TM gap above band 4 of a square photonic crystal of square rods, with plane group p4gm

Light in the plane of an infinite crystal obeys −∇²E = (2πν)² εE, for the field perpendicular to the plane, where ν is 1 over the vacuum wavelength. The cell is spanned by perpendicular vectors of length 1. With centres in fractional coordinates, ε = 12 in squares of side 0.12 (parallel to the axes) centred at (0, 0) and (1/2, 1/2); ε = 12 in squares of side 0.24 (parallel to the axes) centred at (0.2, 0.7), (0.3, 0.2), (0.7, 0.8) and (0.8, 0.3); and ε = 1 elsewhere. Bound max ν₄(k) and min ν₅(k) over the Brillouin zone.

Bounds, including that on |k|, are rounded outwards (lower ones down, upper ones up). So are the percentages that bound gap/midgap, which come from the printed bounds on ν.

Wave vectors are listed in the reciprocal basis, so exp(2πi G·r) is periodic for integers G = (h, j), and |G|² = h² + j². The squares fill f = 2×0.12² ≈ 0.02880 and 4×0.24² ≈ 0.2304 of the cell. So ε has mean 3.851 and Fourier coefficients 11 × Σ f F S, where F is the product of sin x/x at x = π × side × each Cartesian component of G, and S is the mean of exp(−2πi G·r) over the centres. These are the first few, with each entry calculated from unrounded values:

G | G² | F | S | coefficient
(1, 0) | 1 | 0.976, 0.908 | 0, 0 | 0
(1, 1) | 2 | 0.954, 0.824 | 1, −0.095 | 0.103
(2, 0) | 4 | 0.908, 0.662 | 1, −0.809 | −1.069
(2, 1) | 5 | 0.887, 0.601 | 0, 0.559 | 0.851
(2, 2) | 8 | 0.824, 0.438 | 1, 0.655 | 0.988
(3, 0) | 9 | 0.800, 0.341 | 0, 0 | 0
(3, 1) | 10 | 0.781, 0.309 | 1, 0.25 | 0.443

Write [g] for a function's matrix in the kept plane waves. Ritz's method, with [ε], gives upper bounds. By Cauchy–Schwarz, multiplication by a positive g is at least the operator that is [1/g]⁻¹ on those waves and 0 on the rest. Apply that to g = c − ε, with a constant c > 12. The omitted waves then decouple and see ε = c. So replacing [ε] by c − [1/g]⁻¹ gives lower bounds, so long as each omitted wave has |k + G|² ≥ cν².

Symmetry and time reversal leave 1/8 of the zone, a triangle with corners Γ = (0, 0), X = (1/2, 0) and M = (1/2, 1/2). There |k| ≤ 0.70711, so c = (least omitted |G| − 0.70711)²/0.69², rounded down, serves up to ν = 0.69. Where a coarse search puts the edges:

waves | next G² | c | ν₄ at (1/8, 0) | ν₅ at Γ | time
13 | 5 | 4.91 | ≤ 0.483, no lower bound | ≤ 0.579, no lower bound | 6 ms
45 | 16 | 22.7 | [0.448, 0.464] | [0.500, 0.557] | 12 ms
137 | 45 | 75.6 | [0.4603, 0.4630] | [0.5417, 0.5484] | 48 ms
349 | 113 | 206 | [0.46213, 0.46268] | [0.5459, 0.5476] | 0.4 s

With 349 waves, the symmetry points and corners have:

k | vacuum ν² | ν₄ | ν₅
Γ | 0, 1 (×4) | [0.461, 0.463] | [0.545, 0.548]
X | 1/4 (×2), 5/4 (×4) | [0.441, 0.442] | [0.618, 0.620]
M | 1/2 (×4), 5/2 (×8) | [0.339, 0.341] | [0.646, 0.648]

The quadratic form is convex in k. So on a triangle, the top Ritz value in the centre's four lowest states is greatest at a corner, and bounds ν₄ from above. Five triangles give ν₄ ≤ 0.4676:

corners | its ν there
Γ, (1/4, 0), (1/8, 1/8) | 0.4676, 0.4657, 0.4653
(1/8, 1/8), (1/4, 0), (1/4, 1/4) | 0.4649, 0.4663, 0.4559
(1/4, 0), X, (1/4, 1/4) | 0.4664, 0.4560, 0.4572
(1/4, 1/4), X, (1/2, 1/4) | 0.4508, 0.4655, 0.4153
(1/4, 1/4), (1/2, 1/4), M | 0.4607, 0.4123, 0.3514

For ν₅, take the lower-bound form, replace it by its tangent in k at the centre, and add a large penalty, of rank four, on its own four lowest states there. The least eigenvalue is then at most ν₅², and concave in k, so it's least at a corner. Five triangles give ν₅ ≥ 0.5398:

corners | its ν there
Γ, (1/8, 0), (1/8, 1/8) | 0.5398, 0.5526, 0.5583
(1/8, 0), (1/4, 0), (1/8, 1/8) | 0.5529, 0.5703, 0.5582
(1/8, 1/8), (1/4, 0), (1/4, 1/4) | 0.5607, 0.5634, 0.5929
(1/4, 0), X, (1/4, 1/4) | 0.5680, 0.6063, 0.5842
(1/4, 1/4), X, M | 0.5925, 0.5860, 0.6287

Now bisect the worst cell repeatedly, each half keeping its parent's bound if that is better.

triangles | max ν₄ ≤ | min ν₅ ≥ | gap/midgap ≥ | time
1 + 1 | 0.5178 | 0.4879 | not proved | 0.1 s
5 + 5 | 0.4676 | 0.5398 | 14.3% | 0.7 s
20 + 20 | 0.4642 | 0.5459 | 16.1% | 2.7 s
80 + 20 | 0.4630 | 0.5459 | 16.4% | 4.6 s

So 0.4630 < ν < 0.5459 has no TM mode. Conversely ν₄ ≥ 0.4622 at (1/8, 1/16) and ν₅ ≤ 0.5476 at Γ, which encloses both edges and limits the ratio to 17.0%. Before rounding, the cutoff's uncertainty in those two levels makes up 94% of the enclosures' combined width. Those two Ritz states hold 95% and 80% of their electric energy where ε = 12.

TE modes fill this gap: band 2 runs from below 0.395 at X to above 0.679 at Γ.

With 145 waves and other sizes:

side | max ν₄ | min ν₅
0.09, 0.21 | [0.490, 0.497] | [0.630, 0.644]
0.11, 0.23 | [0.468, 0.474] | [0.566, 0.577]
0.13, 0.25 | [0.450, 0.455] | [0.513, 0.522]
0.15, 0.27 | [0.434, 0.438] | [0.468, 0.476]

Raising ε anywhere lowers every frequency, so 0.474 < ν < 0.513 stays free of TM modes even if each side errs independently by up to 0.01.